What an optimal P, Q and G certificate looks like

Example 1: nitroxyl, in cc-pVTZ

Nitroxyl (HNO, SMILES N=O). Its nuclei are fixed at these points, in Å:
N 0.157 0.557 0
O −0.044 −0.627 0
H −0.743 1.12 0
We keep 12 electrons in 72 localized RHF/cc-pVTZ orbitals, and freeze 4 core electrons. Filled in Hartree–Fock: 1 = sp(N), 2 = σ(N–O), 3 = πz(N–O), 4 = σ(N–H), 5 = sp(O), 6 = p(O). Empty: 7 = σ*(N–O), 8 = πz*(N–O), 9 = σ*(N–H). Outer (empty, and beyond the valence shells): 10–34 = s, s′, px, py, pz, px′, py′, pz′, dxy, dyz, dz², dxz, dx²−y², dxy′, dyz′, dz²′, dxz′, dx²−y²′, f−3, f−2, f−1, f+0, f+1, f+2, f+3 on N; 35–59 = s, s′, px, py, pz, px′, py′, pz′, dxy, dyz, dz², dxz, dx²−y², dxy′, dyz′, dz²′, dxz′, dx²−y²′, f−3, f−2, f−1, f+0, f+1, f+2, f+3 on O; 60–72 = s, s′, px, py, pz, px′, py′, pz′, dxy, dyz, dz², dxz, dx²−y² on H.

H is the Hamiltonian in these orbitals, defined by its integrals rounded to doubles, and E₀ is its lowest singlet energy, in this finite basis and not the continuum. Energies are in millihartree, measured from the Hartree–Fock energy, rounded to −129.83640 hartree. Hartree–Fock means the solution that our iterations reach, which need not be the lowest. Bounds are proved, rounding errors included, and other numbers are only computed. The bounds are rounded outwards, and the windows between them come from the printed numbers. A solve can stop short of its optimum, usually by under 0.1 millihartree, so two solves of the same program can differ slightly.

A lower bound L comes from a semidefinite program that writes H − L as a sum of squares, plus terms that vanish at this electron number and spin. The P, Q and G conditions supply the squares O†O in which O is a sum of terms a_p a_q (P), of terms a†_p a†_q (Q), or of terms a†_p a_q and a constant (G).

An upper bound comes from a trial state, for which we try two or more choices of orbitals and starting point, suggested by a rough solve of a larger program that also has squares of cubic operators, and keep the most promising. Apart from the bound, we compute the state's second-order perturbation correction, from a random sample of its terms if there are too many to sum.

A selected-CI trial state of about 990,000 determinants in localized orbitals gives E₀ ≤ −445.9, and second-order perturbation theory would lower its energy by 16.0. P, Q and G give E₀ ≥ −570.5, so the window between the bounds is 124.6 wide.

Each condition splits into blocks by the spin of O. Singlet P has the terms b(p,q) = (a_p↑ a_q↓ + a_q↑ a_p↓)/√2 and b(p,p) = a_p↑ a_p↓, and singlet Q has their adjoints. Singlet G has e(p,q) = (a†_p↑ a_q↑ + a†_p↓ a_q↓)/√2. For a triplet block we show one spin component, which carries the weight of all three. Every term of G has its Hartree–Fock mean subtracted. A block's weight is the sum of its squared coefficients, its rank counts its orthogonal squares that weigh over 1 millihartree, and its slack is the mean of its squares in the trial state. The slacks add up to the window, apart from rounding. A spin multiplet of squares counts once in the rank, and in full in the weight.
block | rank | weight | slack
singlet P | 2224 | 480000 | 19.31
triplet P | 1997 | 960000 | 16.19
singlet Q | 14 | 1300 | 5.50
triplet Q | 3 | 260 | 1.90
singlet G | 474 | 270000 | 58.86
triplet G | 344 | 170000 | 22.72

Let Z be a block's Gram matrix, so that its squares sum to Σ Z_AB A†B over its terms A and B. A term's weight is Z_AA. Completing the square on A splits off Z_AA O†O, with O = Σ_B (Z_AB/Z_AA) B. The bound is tight only if O nearly annihilates the ground state. If Hartree–Fock dominates that state, O is built mostly of terms that annihilate Hartree–Fock, and uses the other terms X to cancel what correlation leaves. If X is nearly orthogonal to the rest of those, its best coefficient is about −Σ_B c_B ⟨X†B⟩/⟨X†X⟩, where the c_B are the coefficients of the terms that annihilate Hartree–Fock. Below, means are in the trial state, in thousandths.

Singlet P. Here are some of its heaviest terms.
term | orbitals | weight
b(36,36) | outer s′(O) | 1200
b(11,11) | outer s′(N) | 1000
b(41,36) | outer py′(O) and outer s′(O) | 910
b(42,36) | outer pz′(O) and outer s′(O) | 900
b(40,36) | outer px′(O) and outer s′(O) | 820
b(50,36) | outer dz²′(O) and outer s′(O) | 750
b(50,50) | outer dz²′(O) | 750
b(49,36) | outer dyz′(O) and outer s′(O) | 740

Complete the square on b(36,36). The largest term of O that doesn't annihilate Hartree–Fock is X = b(5,5), for sp(O), with ⟨X†X⟩ = 978. The largest that do are these.
term B | orbitals | coefficient | ⟨B†B⟩ | ⟨X†B⟩
b(36,36) | outer s′(O) | 1.00 | 0.025 | −4
b(38,36) | outer py(O) and outer s′(O) | −0.15 | 0.0067 | 2
b(36,22) | outer s′(O) and outer dx²−y²(N) | −0.14 | 0.0065 | 0
b(42,42) | outer pz′(O) | 0.14 | 0.057 | −3
b(41,41) | outer py′(O) | 0.13 | 0.10 | −7
b(40,40) | outer px′(O) | 0.12 | 0.30 | −4
b(36,7) | outer s′(O) and σ*(N–O) | −0.11 | 0.050 | 1
These suggest −(−1.00·4 − 0.15·2 − 0.14·3 − 0.13·7 − 0.12·4 − 0.11·1)/978 = 0.006 for the coefficient of X, and the certificate has 0.018.
With only the terms that annihilate Hartree–Fock, ⟨O†O⟩ would be 0.40. With all its terms it is 0.10.

Complete the square on b(50,50). The largest term of O that doesn't annihilate Hartree–Fock is X = b(5,5), for sp(O), with ⟨X†X⟩ = 978. The largest that do are these.
term B | orbitals | coefficient | ⟨B†B⟩ | ⟨X†B⟩
b(50,50) | outer dz²′(O) | 1.00 | 0.017 | −2
b(49,49) | outer dyz′(O) | 0.31 | 0.018 | −3
b(42,42) | outer pz′(O) | 0.29 | 0.057 | −3
b(51,51) | outer dxz′(O) | 0.27 | 0.026 | −2
b(56,56) | outer f+0(O) | 0.26 | 0.021 | −3
b(50,45) | outer dz²′(O) and outer dz²(O) | −0.19 | 0.0055 | 1
b(55,55) | outer f−1(O) | 0.17 | 0.025 | −3
These suggest −(−1.00·2 − 0.31·3 − 0.29·3 − 0.27·2 − 0.26·3 − 0.19·1 − 0.17·3)/978 = 0.006 for the coefficient of X, and the certificate has 0.032.
With only the terms that annihilate Hartree–Fock, ⟨O†O⟩ would be 1.2. With all its terms it is 0.39.

Triplet P. Here are some of its heaviest terms.
term | orbitals | weight
a36↑ a5↑ | outer s′(O) and sp(O) | 5100
a11↑ a1↑ | outer s′(N) and sp(N) | 4000
a66↑ a4↑ | outer py′(H) and σ(N–H) | 3900
a36↑ a6↑ | outer s′(O) and p(O) | 3900
a65↑ a4↑ | outer px′(H) and σ(N–H) | 3800
a51↑ a6↑ | outer dxz′(O) and p(O) | 3800
a48↑ a6↑ | outer dxy′(O) and p(O) | 3800
a68↑ a4↑ | outer dxy(H) and σ(N–H) | 3500

Complete the square on a36↑ a5↑. Its largest terms are these.
term B | orbitals | coefficient | ⟨B†B⟩
a36↑ a5↑ | outer s′(O) and sp(O) | 1.00 | 0.13
a40↑ a6↑ | outer px′(O) and p(O) | 0.28 | 0.15
a41↑ a5↑ | outer py′(O) and sp(O) | 0.26 | 0.34
a42↑ a3↑ | outer pz′(O) and πz(N–O) | 0.20 | 0.10
a36↑ a2↑ | outer s′(O) and σ(N–O) | 0.20 | 0.19
a22↑ a5↑ | outer dx²−y²(N) and sp(O) | −0.13 | 1.5
a48↑ a6↑ | outer dxy′(O) and p(O) | 0.13 | 0.12
With only the terms that annihilate Hartree–Fock, ⟨O†O⟩ would be 0.01. With all its terms it is 0.01.

Complete the square on a68↑ a4↑. Its largest terms are these.
term B | orbitals | coefficient | ⟨B†B⟩
a68↑ a4↑ | outer dxy(H) and σ(N–H) | 1.00 | 0.031
a66↑ a1↑ | outer py′(H) and sp(N) | −0.15 | 0.12
a63↑ a4↑ | outer py(H) and σ(N–H) | 0.13 | 0.27
a22↑ a4↑ | outer dx²−y²(N) and σ(N–H) | 0.12 | 1.0
a68↑ a6↑ | outer dxy(H) and p(O) | 0.12 | 0.093
a28↑ a4↑ | outer f−3(N) and σ(N–H) | −0.12 | 0.20
a65↑ a1↑ | outer px′(H) and sp(N) | −0.10 | 0.13
a62↑ a4↑ | outer px(H) and σ(N–H) | −0.10 | 0.22
With only the terms that annihilate Hartree–Fock, ⟨O†O⟩ would be 0.01. With all its terms it is 0.01.

Singlet Q. Here are some of its heaviest terms.
term | orbitals | weight
b(2,2)† | σ(N–O) | 150
b(5,5)† | sp(O) | 140
b(1,1)† | sp(N) | 130
b(6,6)† | p(O) | 130
b(4,4)† | σ(N–H) | 120
b(6,5)† | p(O) and sp(O) | 100
b(3,2)† | πz(N–O) and σ(N–O) | 98
b(3,3)† | πz(N–O) | 95

Complete the square on b(2,2)†. The largest term of O that doesn't annihilate Hartree–Fock is X = b(7,7)†, for σ*(N–O), with ⟨X†X⟩ = 972. The largest that do are these.
term B | orbitals | coefficient | ⟨B†B⟩ | ⟨X†B⟩
b(2,2)† | σ(N–O) | 1.00 | 5.3 | −55
b(6,6)† | p(O) | 0.20 | 5.8 | −16
b(3,3)† | πz(N–O) | 0.20 | 33.5 | −15
b(2,1)† | σ(N–O) and sp(N) | −0.08 | 1.7 | 13
b(1,1)† | sp(N) | 0.07 | 11.7 | −20
b(5,5)† | sp(O) | 0.07 | 5.3 | −16
These suggest −(−1.00·55 − 0.20·16 − 0.20·15 − 0.08·13 − 0.07·20 − 0.07·16)/972 = 0.067 for the coefficient of X, and the certificate has 0.095.
With only the terms that annihilate Hartree–Fock, ⟨O†O⟩ would be 11.0. With all its terms it is 3.3.

Triplet Q. Here are some of its heaviest terms.
term | orbitals | weight
a†8↑ a†3↑ | πz*(N–O) and πz(N–O) | 160
a†7↑ a†2↑ | σ*(N–O) and σ(N–O) | 41
a†9↑ a†4↑ | σ*(N–H) and σ(N–H) | 11
a†6↑ a†3↑ | p(O) and πz(N–O) | 10

Complete the square on a†8↑ a†3↑. The largest term of O that doesn't annihilate Hartree–Fock is X = a†39↑ a†8↑, for outer pz(O) and πz*(N–O), with ⟨X†X⟩ = 945. The largest that do are these.
term B | orbitals | coefficient | ⟨B†B⟩ | ⟨X†B⟩
a†8↑ a†3↑ | πz*(N–O) and πz(N–O) | 1.00 | 11.9 | 19
a†7↑ a†2↑ | σ*(N–O) and σ(N–O) | 0.51 | 6.9 | 0
a†9↑ a†4↑ | σ*(N–H) and σ(N–H) | 0.27 | 8.0 | 0
a†45↑ a†5↑ | outer dz²(O) and sp(O) | −0.15 | 13.0 | 0
a†39↑ a†3↑ | outer pz(O) and πz(N–O) | −0.08 | 50.8 | −16
a†9↑ a†6↑ | σ*(N–H) and p(O) | −0.08 | 14.9 | 0
These suggest −(1.00·19 + 0.08·16)/945 = −0.021 for the coefficient of X, and the certificate has −0.022.
With only the terms that annihilate Hartree–Fock, ⟨O†O⟩ would be 12.3. With all its terms it is 11.5.

Singlet G. Here are some of its heaviest terms.
term | orbitals | weight
e(5,36) | outer s′(O) → sp(O) | 2700
e(1,11) | outer s′(N) → sp(N) | 1900
e(4,65) | outer px′(H) → σ(N–H) | 1900
e(6,51) | outer dxz′(O) → p(O) | 1800
e(6,40) | outer px′(O) → p(O) | 1800
e(6,52) | outer dx²−y²′(O) → p(O) | 1800
e(6,48) | outer dxy′(O) → p(O) | 1800
e(6,36) | outer s′(O) → p(O) | 1700

Complete the square on e(5,36). The largest term of O that doesn't annihilate Hartree–Fock is X = e(40,6), for p(O) → outer px′(O), with ⟨X†X⟩ = 984. The largest that do are these.
term B | orbitals | coefficient | ⟨B†B⟩ | ⟨X†B⟩
e(5,36) | outer s′(O) → sp(O) | 1.00 | 0.25 | −9
e(6,40) | outer px′(O) → p(O) | 0.42 | 2.3 | −16
e(5,41) | outer py′(O) → sp(O) | 0.30 | 0.72 | −11
e(3,42) | outer pz′(O) → πz(N–O) | 0.30 | 1.1 | −13
e(2,36) | outer s′(O) → σ(N–O) | 0.24 | 0.13 | −5
These suggest −(−1.00·9 − 0.42·16 − 0.30·11 − 0.30·13 − 0.24·5)/984 = 0.025 for the coefficient of X, and the certificate has 0.029.
With only the terms that annihilate Hartree–Fock, ⟨O†O⟩ would be 3.6. With all its terms it is 0.20.

Complete the square on e(6,48). The largest term of O that doesn't annihilate Hartree–Fock is X = e(43,6), for p(O) → outer dxy(O), with ⟨X†X⟩ = 983. The largest that do are these.
term B | orbitals | coefficient | ⟨B†B⟩ | ⟨X†B⟩
e(6,48) | outer dxy′(O) → p(O) | 1.00 | 0.16 | 2
e(3,49) | outer dyz′(O) → πz(N–O) | 0.39 | 0.087 | 1
e(5,52) | outer dx²−y²′(O) → sp(O) | 0.37 | 0.074 | 2
e(2,52) | outer dx²−y²′(O) → σ(N–O) | −0.29 | 0.069 | −2
e(2,36) | outer s′(O) → σ(N–O) | −0.22 | 0.13 | 0
e(2,47) | outer dx²−y²(O) → σ(N–O) | 0.20 | 0.86 | 15
e(5,50) | outer dz²′(O) → sp(O) | 0.20 | 0.032 | 1
These suggest −(1.00·2 + 0.39·1 + 0.37·2 + 0.29·2 + 0.20·15 + 0.20·1)/983 = −0.007 for the coefficient of X, and the certificate has −0.021.
With only the terms that annihilate Hartree–Fock, ⟨O†O⟩ would be 1.7. With all its terms it is 0.28.

Triplet G. Here are some of its heaviest terms.
term | orbitals | weight
a†4↓ a68↑ | outer dxy(H) → σ(N–H) | 2200
a†4↓ a72↑ | outer dx²−y²(H) → σ(N–H) | 2200
a†4↓ a65↑ | outer px′(H) → σ(N–H) | 2200
a†4↓ a71↑ | outer dxz(H) → σ(N–H) | 2100
a†4↓ a66↑ | outer py′(H) → σ(N–H) | 2100
a†4↓ a69↑ | outer dyz(H) → σ(N–H) | 2000
a†4↓ a70↑ | outer dz²(H) → σ(N–H) | 2000
a†4↓ a67↑ | outer pz′(H) → σ(N–H) | 1900

Complete the square on a†4↓ a68↑. Its largest terms are these.
term B | orbitals | coefficient | ⟨B†B⟩
a†4↓ a68↑ | outer dxy(H) → σ(N–H) | 1.00 | 0.057
a†4↓ a62↑ | outer px(H) → σ(N–H) | −0.17 | 0.22
a†4↓ a63↑ | outer py(H) → σ(N–H) | 0.17 | 0.33
a†4↓ a22↑ | outer dx²−y²(N) → σ(N–H) | 0.14 | 0.30
a†4↓ a28↑ | outer f−3(N) → σ(N–H) | −0.08 | 0.066
a†6↓ a68↑ | outer dxy(H) → p(O) | 0.08 | 0.0036
a†9↓ a66↑ | outer py′(H) → σ*(N–H) | 0.07 | 0.12
a†4↓ a10↑ | outer s(N) → σ(N–H) | 0.07 | 0.39
With only the terms that annihilate Hartree–Fock, ⟨O†O⟩ would be 0.05. With all its terms it is 0.01.

Complete the square on a†4↓ a71↑. Its largest terms are these.
term B | orbitals | coefficient | ⟨B†B⟩
a†4↓ a71↑ | outer dxz(H) → σ(N–H) | 1.00 | 0.058
a†4↓ a19↑ | outer dyz(N) → σ(N–H) | −0.12 | 0.27
a†4↓ a21↑ | outer dxz(N) → σ(N–H) | 0.12 | 0.43
a†6↓ a71↑ | outer dxz(H) → p(O) | 0.10 | 0.0015
a†1↓ a29↑ | outer f−2(N) → sp(N) | −0.09 | 0.066
a†2↓ a71↑ | outer dxz(H) → σ(N–O) | −0.09 | 0.0050
a†1↓ a67↑ | outer pz′(H) → sp(N) | 0.08 | 0.0039
a†9↓ a67↑ | outer pz′(H) → σ*(N–H) | 0.08 | 0.077
With only the terms that annihilate Hartree–Fock, ⟨O†O⟩ would be 0.05. With all its terms it is 0.01.

Example 2: [H₂N···H···OOH]⁻ with H1 1.24 Å from N and 1.19 Å from O5 (singlet), in 3-21G

The definitions and methods carry over from above, with every symbol now referring to this example.

The reacting complex [H₂N···H···OOH]⁻, with H1 1.24 Å from N and 1.19 Å from O5, in a straight line. Its nuclei are fixed at these points, in Å:
H1 −0.021 0.308 −0.55
N −0.079 −0.024 −1.744
H3 −0.024 0.82 −2.3
H4 0.742 −0.58 −1.948
O5 0.034 0.626 0.595
O6 −0.052 −0.628 1.257
H7 −0.006 −0.369 2.186
We keep 22 electrons in 32 localized RHF/3-21G orbitals, and freeze 6 core electrons. Filled in Hartree–Fock: 1 = σ(H1–N), 2 = σ(H1–O5), 3 = sp(N), 4 = σ(N–H3), 5 = σ(N–H4), 6 = sp(O5), 7 = p(O5), 8 = σ(O5–O6), 9 = sp(O6), 10 = p(O6), 11 = σ(O6–H7). Empty: 12 = σ*(N–H1–O5), 13 = σ*(N–H3), 14 = σ*(N–H4), 15 = σ*(O5–O6), 16 = σ*(O6–H7). Outer (empty, and beyond the valence shells): 17 = s on H1; 18–21 = s, px, py, pz on N; 22 = s on H3; 23 = s on H4; 24–27 = s, px, py, pz on O5; 28–31 = s, px, py, pz on O6; 32 = s on H7.

Energies are in millihartree, measured from the Hartree–Fock energy, rounded to −205.17587 hartree.

A selected-CI trial state of about 1 million determinants in localized orbitals gives E₀ ≤ −367.2, and second-order perturbation theory would lower its energy by 4.0. P, Q and G give E₀ ≥ −451.2, so the window between the bounds is 84.0 wide.

block | rank | weight | slack
singlet P | 191 | 16000 | 7.45
triplet P | 134 | 44000 | 10.50
singlet Q | 33 | 4000 | 6.67
triplet Q | 8 | 1700 | 3.28
singlet G | 212 | 52000 | 41.62
triplet G | 127 | 22000 | 14.39

Singlet P. Here are some of its heaviest terms.
term | orbitals | weight
b(24,24) | outer s(O5) | 320
b(26,24) | outer py(O5) and outer s(O5) | 310
b(32,32) | outer s(H7) | 310
b(17,12) | outer s(H1) and σ*(N–H1–O5) | 300
b(30,28) | outer py(O6) and outer s(O6) | 290
b(32,16) | outer s(H7) and σ*(O6–H7) | 290
b(22,22) | outer s(H3) | 290
b(23,23) | outer s(H4) | 290

Complete the square on b(24,24). The largest term of O that doesn't annihilate Hartree–Fock is X = b(7,7), for p(O5), with ⟨X†X⟩ = 988. The largest that do are these.
term B | orbitals | coefficient | ⟨B†B⟩ | ⟨X†B⟩
b(24,24) | outer s(O5) | 1.00 | 0.35 | −8
b(26,26) | outer py(O5) | 0.36 | 0.49 | −4
b(27,27) | outer pz(O5) | 0.35 | 0.60 | −4
b(25,25) | outer px(O5) | 0.35 | 2.0 | −43
b(24,12) | outer s(O5) and σ*(N–H1–O5) | −0.19 | 0.37 | 4
b(15,15) | σ*(O5–O6) | 0.13 | 22.0 | −27
b(12,12) | σ*(N–H1–O5) | 0.12 | 6.8 | −6
These suggest −(−1.00·8 − 0.36·4 − 0.35·4 − 0.35·43 − 0.19·4 − 0.13·27 − 0.12·6)/988 = 0.031 for the coefficient of X, and the certificate has 0.050.
With only the terms that annihilate Hartree–Fock, ⟨O†O⟩ would be 3.9. With all its terms it is 0.78.

Complete the square on b(23,23). The largest term of O that doesn't annihilate Hartree–Fock is X = b(5,5), for σ(N–H4), with ⟨X†X⟩ = 982. The largest that do are these.
term B | orbitals | coefficient | ⟨B†B⟩ | ⟨X†B⟩
b(23,23) | outer s(H4) | 1.00 | 0.96 | −30
b(23,14) | outer s(H4) and σ*(N–H4) | 0.51 | 0.060 | −5
b(14,14) | σ*(N–H4) | 0.43 | 8.5 | −83
b(23,5) | outer s(H4) and σ(N–H4) | −0.25 | 0.83 | 3
b(14,5) | σ*(N–H4) and σ(N–H4) | −0.23 | 6.7 | −3
b(18,14) | outer s(N) and σ*(N–H4) | 0.08 | 0.24 | 1
These suggest −(−1.00·30 − 0.51·5 − 0.43·83 − 0.25·3 + 0.23·3 + 0.08·1)/982 = 0.069 for the coefficient of X, and the certificate has 0.090.
With only the terms that annihilate Hartree–Fock, ⟨O†O⟩ would be 5.4. With all its terms it is 0.53.

Triplet P. Here are some of its heaviest terms.
term | orbitals | weight
a28↑ a10↑ | outer s(O6) and p(O6) | 1600
a25↑ a7↑ | outer px(O5) and p(O5) | 1600
a24↑ a7↑ | outer s(O5) and p(O5) | 1500
a29↑ a10↑ | outer px(O6) and p(O6) | 1500
a18↑ a3↑ | outer s(N) and sp(N) | 1400
a24↑ a6↑ | outer s(O5) and sp(O5) | 1300
a28↑ a9↑ | outer s(O6) and sp(O6) | 1300
a24↑ a2↑ | outer s(O5) and σ(H1–O5) | 1200

Complete the square on a28↑ a10↑. Its largest terms are these.
term B | orbitals | coefficient | ⟨B†B⟩
a28↑ a10↑ | outer s(O6) and p(O6) | 1.00 | 1.9
a29↑ a9↑ | outer px(O6) and sp(O6) | 0.50 | 5.6
a29↑ a11↑ | outer px(O6) and σ(O6–H7) | 0.25 | 5.5
a29↑ a8↑ | outer px(O6) and σ(O5–O6) | 0.19 | 5.4
a16↑ a10↑ | σ*(O6–H7) and p(O6) | −0.09 | 12.6
a30↑ a10↑ | outer py(O6) and p(O6) | 0.09 | 2.8
a29↑ a16↑ | outer px(O6) and σ*(O6–H7) | 0.07 | 0.48
a15↑ a10↑ | σ*(O5–O6) and p(O6) | 0.05 | 28.6
With only the terms that annihilate Hartree–Fock, ⟨O†O⟩ would be 0.41. With all its terms it is 0.38.

Complete the square on a29↑ a10↑. The largest term of O that doesn't annihilate Hartree–Fock is X = a10↑ a7↑, for p(O6) and p(O5), with ⟨X†X⟩ = 986. The largest that do are these.
term B | orbitals | coefficient | ⟨B†B⟩ | ⟨X†B⟩
a29↑ a10↑ | outer px(O6) and p(O6) | 1.00 | 0.51 | −3
a28↑ a9↑ | outer s(O6) and sp(O6) | 0.61 | 0.47 | 0
a28↑ a11↑ | outer s(O6) and σ(O6–H7) | 0.35 | 2.0 | 0
a31↑ a11↑ | outer pz(O6) and σ(O6–H7) | 0.28 | 0.96 | 0
a28↑ a8↑ | outer s(O6) and σ(O5–O6) | 0.24 | 1.9 | 0
a30↑ a8↑ | outer py(O6) and σ(O5–O6) | 0.22 | 1.9 | 0
a30↑ a9↑ | outer py(O6) and sp(O6) | −0.18 | 1.5 | 0
These suggest −(−1.00·3)/986 = 0.003 for the coefficient of X, and the certificate has 0.005.
With only the terms that annihilate Hartree–Fock, ⟨O†O⟩ would be 0.20. With all its terms it is 0.20.

Singlet Q. Here are some of its heaviest terms.
term | orbitals | weight
b(9,9)† | sp(O6) | 450
b(6,6)† | sp(O5) | 390
b(4,4)† | σ(N–H3) | 260
b(5,5)† | σ(N–H4) | 260
b(11,11)† | σ(O6–H7) | 250
b(3,3)† | sp(N) | 240
b(2,2)† | σ(H1–O5) | 210
b(1,1)† | σ(H1–N) | 160

Complete the square on b(9,9)†. The largest term of O that doesn't annihilate Hartree–Fock is X = b(15,15)†, for σ*(O5–O6), with ⟨X†X⟩ = 963. The largest that do are these.
term B | orbitals | coefficient | ⟨B†B⟩ | ⟨X†B⟩
b(9,9)† | sp(O6) | 1.00 | 3.0 | −22
b(10,10)† | p(O6) | 0.25 | 2.7 | −17
b(11,11)† | σ(O6–H7) | 0.24 | 8.4 | −8
b(11,9)† | σ(O6–H7) and sp(O6) | 0.19 | 2.1 | −4
b(8,8)† | σ(O5–O6) | 0.15 | 16.0 | −120
b(11,8)† | σ(O6–H7) and σ(O5–O6) | −0.13 | 2.8 | 10
These suggest −(−1.00·22 − 0.25·17 − 0.24·8 − 0.19·4 − 0.15·120 − 0.13·10)/963 = 0.050 for the coefficient of X, and the certificate has 0.065.
With only the terms that annihilate Hartree–Fock, ⟨O†O⟩ would be 7.2. With all its terms it is 1.8.

Triplet Q. Here are some of its heaviest terms.
term | orbitals | weight
a†15↑ a†8↑ | σ*(O5–O6) and σ(O5–O6) | 470
a†16↑ a†11↑ | σ*(O6–H7) and σ(O6–H7) | 360
a†13↑ a†4↑ | σ*(N–H3) and σ(N–H3) | 110
a†14↑ a†5↑ | σ*(N–H4) and σ(N–H4) | 100
a†12↑ a†1↑ | σ*(N–H1–O5) and σ(H1–N) | 98
a†12↑ a†2↑ | σ*(N–H1–O5) and σ(H1–O5) | 95
a†15↑ a†6↑ | σ*(O5–O6) and sp(O5) | 82
a†15↑ a†2↑ | σ*(O5–O6) and σ(H1–O5) | 50

Complete the square on a†15↑ a†8↑. The largest term of O that doesn't annihilate Hartree–Fock is X = a†30↑ a†15↑, for outer py(O6) and σ*(O5–O6), with ⟨X†X⟩ = 967. The largest that do are these.
term B | orbitals | coefficient | ⟨B†B⟩ | ⟨X†B⟩
a†15↑ a†8↑ | σ*(O5–O6) and σ(O5–O6) | 1.00 | 3.5 | −9
a†16↑ a†11↑ | σ*(O6–H7) and σ(O6–H7) | −0.27 | 2.5 | 0
a†12↑ a†2↑ | σ*(N–H1–O5) and σ(H1–O5) | 0.20 | 4.2 | 0
a†15↑ a†6↑ | σ*(O5–O6) and sp(O5) | 0.17 | 4.6 | 3
a†15↑ a†2↑ | σ*(O5–O6) and σ(H1–O5) | 0.13 | 8.4 | 1
a†29↑ a†10↑ | outer px(O6) and p(O6) | 0.11 | 1.3 | 0
a†24↑ a†6↑ | outer s(O5) and sp(O5) | −0.11 | 5.9 | 0
a†8↑ a†6↑ | σ(O5–O6) and sp(O5) | −0.11 | 0.44 | −4
These suggest −(−1.00·9 + 0.17·3 + 0.13·1 + 0.11·4)/967 = 0.008 for the coefficient of X, and the certificate has 0.009.
With only the terms that annihilate Hartree–Fock, ⟨O†O⟩ would be 2.6. With all its terms it is 2.4.

Singlet G. Here are some of its heaviest terms.
term | orbitals | weight
e(10,29) | outer px(O6) → p(O6) | 1100
e(7,25) | outer px(O5) → p(O5) | 1000
e(9,28) | outer s(O6) → sp(O6) | 940
e(6,24) | outer s(O5) → sp(O5) | 930
e(10,28) | outer s(O6) → p(O6) | 910
e(7,24) | outer s(O5) → p(O5) | 840
e(3,18) | outer s(N) → sp(N) | 790
e(5,23) | outer s(H4) → σ(N–H4) | 720

Complete the square on e(10,29). The largest term of O that doesn't annihilate Hartree–Fock is X = e(29,10), for p(O6) → outer px(O6), with ⟨X†X⟩ = 996. The largest that do are these.
term B | orbitals | coefficient | ⟨B†B⟩ | ⟨X†B⟩
e(10,29) | outer px(O6) → p(O6) | 1.00 | 9.2 | −43
e(9,28) | outer s(O6) → sp(O6) | 0.54 | 2.8 | −29
e(8,30) | outer py(O6) → σ(O5–O6) | 0.27 | 2.1 | −24
e(11,28) | outer s(O6) → σ(O6–H7) | 0.26 | 0.20 | −6
e(11,31) | outer pz(O6) → σ(O6–H7) | 0.24 | 1.5 | −22
e(11,16) | σ*(O6–H7) → σ(O6–H7) | −0.23 | 13.5 | 44
e(9,30) | outer py(O6) → sp(O6) | −0.22 | 2.6 | 28
e(29,29) | outer px(O6) | −0.21 | 8.2 | 0
These suggest −(−1.00·43 − 0.54·29 − 0.27·24 − 0.26·6 − 0.24·22 − 0.23·44 − 0.22·28)/996 = 0.089 for the coefficient of X, and the certificate has 0.110.
With only the terms that annihilate Hartree–Fock, ⟨O†O⟩ would be 43.8. With all its terms it is 1.1.

Complete the square on e(7,24). The largest term of O that doesn't annihilate Hartree–Fock is X = e(24,7), for p(O5) → outer s(O5), with ⟨X†X⟩ = 991. The largest that do are these.
term B | orbitals | coefficient | ⟨B†B⟩ | ⟨X†B⟩
e(7,24) | outer s(O5) → p(O5) | 1.00 | 0.13 | −8
e(6,25) | outer px(O5) → sp(O5) | 0.51 | 0.27 | 2
e(2,25) | outer px(O5) → σ(H1–O5) | 0.39 | 0.31 | −1
e(8,25) | outer px(O5) → σ(O5–O6) | 0.15 | 0.47 | −1
e(7,26) | outer py(O5) → p(O5) | −0.08 | 0.20 | −1
e(7,12) | σ*(N–H1–O5) → p(O5) | −0.08 | 0.32 | 3
These suggest −(−1.00·8 + 0.51·2 − 0.39·1 − 0.15·1 + 0.08·1 − 0.08·3)/991 = 0.008 for the coefficient of X, and the certificate has 0.023.
With only the terms that annihilate Hartree–Fock, ⟨O†O⟩ would be 0.23. With all its terms it is 0.75.

Triplet G. Here are some of its heaviest terms.
term | orbitals | weight
a†5↓ a23↑ | outer s(H4) → σ(N–H4) | 490
a†10↓ a28↑ | outer s(O6) → p(O6) | 490
a†11↓ a32↑ | outer s(H7) → σ(O6–H7) | 490
a†4↓ a22↑ | outer s(H3) → σ(N–H3) | 490
a†10↓ a29↑ | outer px(O6) → p(O6) | 490
a†7↓ a25↑ | outer px(O5) → p(O5) | 470
a†7↓ a24↑ | outer s(O5) → p(O5) | 450
a†2↓ a24↑ | outer s(O5) → σ(H1–O5) | 380

Complete the square on a†5↓ a23↑. The largest term of O that doesn't annihilate Hartree–Fock is X = a†23↓ a5↑, for σ(N–H4) → outer s(H4), with ⟨X†X⟩ = 986. The largest that do are these.
term B | orbitals | coefficient | ⟨B†B⟩ | ⟨X†B⟩
a†5↓ a23↑ | outer s(H4) → σ(N–H4) | 1.00 | 1.0 | 30
a†5↓ a14↑ | σ*(N–H4) → σ(N–H4) | 0.34 | 7.8 | 3
a†14↓ a23↑ | outer s(H4) → σ*(N–H4) | 0.24 | 1.4 | 0
a†3↓ a23↑ | outer s(H4) → sp(N) | −0.09 | 0.075 | −3
a†23↓ a14↑ | σ*(N–H4) → outer s(H4) | 0.09 | 12.1 | −3
a†14↓ a14↑ | σ*(N–H4) | 0.08 | 3.6 | 0
These suggest −(1.00·30 + 0.34·3 + 0.09·3 − 0.09·3)/986 = −0.031 for the coefficient of X, and the certificate has −0.043.
With only the terms that annihilate Hartree–Fock, ⟨O†O⟩ would be 2.2. With all its terms it is 0.31.

Complete the square on a†7↓ a25↑. The largest term of O that doesn't annihilate Hartree–Fock is X = a†25↓ a7↑, for p(O5) → outer px(O5), with ⟨X†X⟩ = 989. The largest that do are these.
term B | orbitals | coefficient | ⟨B†B⟩ | ⟨X†B⟩
a†7↓ a25↑ | outer px(O5) → p(O5) | 1.00 | 2.2 | 43
a†6↓ a24↑ | outer s(O5) → sp(O5) | 0.49 | 0.68 | 8
a†2↓ a27↑ | outer pz(O5) → σ(H1–O5) | −0.37 | 0.77 | −4
a†2↓ a24↑ | outer s(O5) → σ(H1–O5) | 0.37 | 0.39 | 5
a†8↓ a26↑ | outer py(O5) → σ(O5–O6) | −0.29 | 0.31 | −3
These suggest −(1.00·43 + 0.49·8 + 0.37·4 + 0.37·5 + 0.29·3)/989 = −0.052 for the coefficient of X, and the certificate has −0.071.
With only the terms that annihilate Hartree–Fock, ⟨O†O⟩ would be 6.2. With all its terms it is 1.2.